Four bosons on a ring with a sideways force

Four bosons (ħ = m = 1) move in the continuum on a ring of circumference 16, with −8 ≤ x ≤ 8, in the potential v(x) = −cos(πx/8). They have the Gaussian repulsion w(r) = 4 exp(−4r²) along the chord r = (16/π)|sin(πΔx/16)|. E is the lowest level without flux. What does a flux Φ of half a quantum do?

Bounds, including those on one-particle levels, are rounded outwards (lower ones down, upper ones up). Gaps come from the printed numbers.

The lowest one-particle levels are:
Φ | orbital | free wavenumber | energy to first order in v | certified at least
0 | 1 | 0 | 0 + 0 | −0.809
0 | 2, 3 | ±(1/8)π | 0.077 + 0 ± 0 | −0.437, −0.087
0 | 4, 5 | ±(1/4)π | 0.308 + 0 ± 0 | 0.239, 0.533
½ | 1, 2 | ±(1/16)π | 0.019 + 0 ± 0.500 | −0.809, −0.437
Dropping w gives E ≥ −4 × 0.809 = −3.236.

A preliminary trial state gives E ≤ −1.06. Bazley's inequality w ≥ P[P(w + c)⁻¹P]⁻¹P − c holds for any projection P and shift c > 0. If P keeps the orbital products with energy under the cutoff −1.06 + 6c, all others stay at or above −1.06, and a finite matrix gives the bound. Projected singly, the pairs in the orbitals (1,1,1,1), even or odd under exchange, would trade means for harmonic means:
pair | number | ⟨w⟩ | 1/⟨1/(w + 0.05)⟩ − 0.05
(1,1) even | 6 | 0.848 | 0.044
First order is about −3.236 + 6 × 0.848 ≈ 1.852. The cutoff −0.76 keeps 36 states and gives −2.698. The best trial state's main configurations in the first eight orbitals have these uncertified weights.
orbitals | energy | in that matrix's lowest state | in the best trial state
(1,1,1,3) | −3 × 0.809 − 0.087 = −2.514 | 0.0836 | 0.3460
(1,1,3,3) | −2 × 0.809 − 2 × 0.087 = −1.792 | 0.0005 | 0.1185
(1,1,1,1) | −4 × 0.809 = −3.236 | 0.8832 | 0.1124
(1,1,2,2) | −2 × 0.809 − 2 × 0.437 = −2.492 | 0.0276 | 0.1037
(1,1,2,4) | −2 × 0.809 − 0.437 + 0.239 = −1.816 | 0.0015 | 0.0418
(1,1,4,4) | −2 × 0.809 + 2 × 0.239 = −1.140 | 0.0005 | 0.0362
(1,1,1,5) | −3 × 0.809 + 0.533 = −1.894 | 0.0018 | 0.0326
all others | – | 0.0013 | 0.2088

Rayleigh–Ritz gives upper bounds, and gaps are relative to w's effect, 1.96.
c | cutoff | states | lower | upper | gap | time
0.05 | −0.76 | 36 | −2.70 | −0.94 | 90% | 30 ms
0.2 | 0.14 | 88 | −2.12 | −1.03 | 56% | 40 ms
0.5 | 1.94 | 343 | −1.67 | −1.21 | 23% | 80 ms
1 | 4.94 | 1368 | −1.44 | −1.28 | 8.2% | 0.84 s
At the fixed cutoff 1.94, c = 0.025 gives −2.46, c = 0.25 gives −1.84, c = 0.5 gives −1.67 and c = 0.55 gives −1.65. Altogether −1.44 ≤ E ≤ −1.28.

The same method encloses the other state.
state | bound without w | main orbitals and weight | lower | upper | minus E
lowest level at Φ = ½ | −3.236 | (1,1,1,3), 35% | −1.44 | −1.28 | [−0.16, 0.16]
These enclosures do not resolve the ground state's shift, though the diamagnetic inequality says that it cannot be negative.

Other repulsions give:
w | ground state at Φ = 0 | at Φ = ½ | shift
0.4 exp(−4r²) | [−2.813, −2.794] | [−2.813, −2.794] | [−0.019, 0.019]
exp(−4r²) | [−2.44, −2.31] | [−2.43, −2.31] | [−0.12, 0.13]
2 exp(−4r²) | [−2.02, −1.79] | [−2.01, −1.80] | [−0.22, 0.22]
6 exp(−4r²) | [−1.41, −0.97] | [−1.41, −0.96] | [−0.44, 0.45]